A ground-state mean from energy bounds: a cluster–Ising model on a square

Each site has a spin ½ with Pauli matrices X, Y, Z, and a string is a product of these. Enclose ⟨O⟩ in any ground state, for
  (a) H = −X₁Z₂Z₄ − Z₁X₂Z₃ − Z₂X₃Z₄ − Z₁Z₃X₄ + X₁X₂ + X₁X₄ + X₂X₃ + X₃X₄
    O = X₁Z₂Z₄
  (b) H = −X₁Z₂Z₄ − Z₁X₂Z₃ − Z₂X₃Z₄ − Z₁Z₃X₄ + 2X₁X₂ + 2X₁X₄ + 2X₂X₃ + 2X₃X₄
    O = X₁Z₂Z₄

Bounds are rounded outwards (lower ones down, upper ones up). Percentages come from the rounded numbers as printed.

(a) For an upper bound, start from the state with Z₁X₂Z₃ = Z₁Z₃X₄ = X₁Z₂Z₄ = Z₂X₃Z₄ = 1. With c = cos θ and s = sin θ, U = exp(iθG/2) has U†PU = cP + i·sPG if P anticommutes with G. Apply U for
  G = Y₂Z₄, c₁ = 21/29, s₁ = 20/29
Only products of the fixed strings have nonzero means in the starting state, so ⟨X₁Z₂Z₄⟩ = ⟨Z₁X₂Z₃⟩ = ⟨Z₂X₃Z₄⟩ = ⟨Z₁Z₃X₄⟩ = c₁ = 21/29, ⟨X₁X₂⟩ = ⟨X₁X₄⟩ = ⟨X₂X₃⟩ = ⟨X₃X₄⟩ = −s₁ = −20/29. This gives ⟨H⟩ = −21/29 − 21/29 − 21/29 − 21/29 − 20/29 − 20/29 − 20/29 − 20/29 = −164/29 ≤ −5.6551.

If K = H + λO has ⟨K⟩ ≥ L in every state, then in a ground state λ⟨O⟩ is at least L minus the trial energy.

For λ = 1/2, K = −(1/2)X₁Z₂Z₄ − Z₁X₂Z₃ − Z₂X₃Z₄ − Z₁Z₃X₄ + X₁X₂ + X₁X₄ + X₂X₃ + X₃X₄. On any set of mutually anticommuting strings P, Σ⟨P⟩² ≤ 1, because the operator Σ⟨P⟩P has the mean Σ⟨P⟩² and squares to that same number. These inequalities can be added with weights. The weighted sets
  6 × {Z₁X₂Z₃, X₁X₂}
  2 × {Z₁X₂Z₃, X₂X₃}
  1 × {Z₁Z₃X₄, X₂X₃}
  7 × {Z₁Z₃X₄, X₃X₄}
  4 × {X₁Z₂Z₄, X₂X₃}
  1 × {Z₂X₃Z₄, X₁X₂}
  7 × {Z₂X₃Z₄, X₁X₄}
add up to 4⟨X₁Z₂Z₄⟩² + 8⟨Z₁X₂Z₃⟩² + 8⟨Z₂X₃Z₄⟩² + 8⟨Z₁Z₃X₄⟩² + 7⟨X₁X₂⟩² + 7⟨X₁X₄⟩² + 7⟨X₂X₃⟩² + 7⟨X₃X₄⟩² ≤ 28. By Cauchy–Schwarz, with each squared coupling divided by its coefficient in that sum,
  ⟨K⟩² ≤ 28·((1/4)/4 + 1/8 + 1/8 + 1/8 + 1/7 + 1/7 + 1/7 + 1/7) = 113/4,
so ⟨O⟩ ≥ (−√(113/4) + 5.6551)/(1/2) ≥ 0.680.

For λ = −1/2, K = −(3/2)X₁Z₂Z₄ − Z₁X₂Z₃ − Z₂X₃Z₄ − Z₁Z₃X₄ + X₁X₂ + X₁X₄ + X₂X₃ + X₃X₄. The weighted sets
  7 × {Z₁X₂Z₃, X₁X₂}
  7 × {Z₁Z₃X₄, X₃X₄}
  1 × {X₁Z₂Z₄, X₁X₂}
  8 × {X₁Z₂Z₄, X₂X₃}
  1 × {X₁Z₂Z₄, X₁X₄}
  1 × {X₁Z₂Z₄, X₃X₄}
  7 × {Z₂X₃Z₄, X₁X₄}
add up to 11⟨X₁Z₂Z₄⟩² + 7⟨Z₁X₂Z₃⟩² + 7⟨Z₂X₃Z₄⟩² + 7⟨Z₁Z₃X₄⟩² + 8⟨X₁X₂⟩² + 8⟨X₁X₄⟩² + 8⟨X₂X₃⟩² + 8⟨X₃X₄⟩² ≤ 32. By Cauchy–Schwarz,
  ⟨K⟩² ≤ 32·((9/4)/11 + 1/7 + 1/7 + 1/7 + 1/8 + 1/8 + 1/8 + 1/8) = 2792/77,
so ⟨O⟩ ≤ (√(2792/77) − 5.6551)/(1/2) ≤ 0.734.

Hence 0.680 ≤ ⟨O⟩ ≤ 0.734, which is 2.7% of [−1, 1]. Numerically (uncertified) ⟨O⟩ ≈ 0.707.

(b) For an upper bound, start from the state with Z₁X₂Z₃ = Z₁Z₃X₄ = X₁Z₂Z₄ = Z₂X₃Z₄ = 1. Apply U in turn for
  G = Y₂Z₄, c₁ = 3/5, s₁ = 4/5
  G = Y₁Z₃, c₂ = 40/41, s₂ = 9/41
Then ⟨X₁Z₂Z₄⟩ = ⟨Z₁X₂Z₃⟩ = ⟨Z₂X₃Z₄⟩ = ⟨Z₁Z₃X₄⟩ = c₁c₂ − s₁s₂ = 84/205, ⟨X₁X₂⟩ = ⟨X₁X₄⟩ = ⟨X₂X₃⟩ = ⟨X₃X₄⟩ = −s₁c₂ − c₁s₂ = −187/205. This gives ⟨H⟩ = −84/205 − 84/205 − 84/205 − 84/205 + 2·(−187/205) + 2·(−187/205) + 2·(−187/205) + 2·(−187/205) = −1832/205 ≤ −8.9365.

For λ = 1, K = −Z₁X₂Z₃ − Z₂X₃Z₄ − Z₁Z₃X₄ + 2X₁X₂ + 2X₁X₄ + 2X₂X₃ + 2X₃X₄. The weighted sets
  2 × {Z₁X₂Z₃, X₂X₃}
  2 × {Z₁X₂Z₃, X₁X₄}
  3 × {Z₁Z₃X₄, X₁X₂}
  1 × {Z₁Z₃X₄, X₂X₃}
  1 × {Z₂X₃Z₄, X₁X₄}
  3 × {Z₂X₃Z₄, X₃X₄}
add up to 4⟨Z₁X₂Z₃⟩² + 4⟨Z₂X₃Z₄⟩² + 4⟨Z₁Z₃X₄⟩² + 3⟨X₁X₂⟩² + 3⟨X₁X₄⟩² + 3⟨X₂X₃⟩² + 3⟨X₃X₄⟩² ≤ 12. By Cauchy–Schwarz,
  ⟨K⟩² ≤ 12·(1/4 + 1/4 + 1/4 + 4/3 + 4/3 + 4/3 + 4/3) = 73,
so ⟨O⟩ ≥ (−√73 + 8.9365) ≥ 0.392.

For λ = −1/2, K = −(3/2)X₁Z₂Z₄ − Z₁X₂Z₃ − Z₂X₃Z₄ − Z₁Z₃X₄ + 2X₁X₂ + 2X₁X₄ + 2X₂X₃ + 2X₃X₄. The weighted sets
  6 × {Z₁X₂Z₃, X₁X₂}
  6 × {Z₁Z₃X₄, X₃X₄}
  1 × {X₁Z₂Z₄, X₁X₂}
  7 × {X₁Z₂Z₄, X₂X₃}
  1 × {X₁Z₂Z₄, X₁X₄}
  1 × {X₁Z₂Z₄, X₃X₄}
  6 × {Z₂X₃Z₄, X₁X₄}
add up to 10⟨X₁Z₂Z₄⟩² + 6⟨Z₁X₂Z₃⟩² + 6⟨Z₂X₃Z₄⟩² + 6⟨Z₁Z₃X₄⟩² + 7⟨X₁X₂⟩² + 7⟨X₁X₄⟩² + 7⟨X₂X₃⟩² + 7⟨X₃X₄⟩² ≤ 28. By Cauchy–Schwarz,
  ⟨K⟩² ≤ 28·((9/4)/10 + 1/6 + 1/6 + 1/6 + 4/7 + 4/7 + 4/7 + 4/7) = 843/10,
so ⟨O⟩ ≤ (√(843/10) − 8.9365)/(1/2) ≤ 0.491.

Hence 0.392 ≤ ⟨O⟩ ≤ 0.491, which is 5.0% of [−1, 1]. Numerically ⟨O⟩ ≈ 0.447.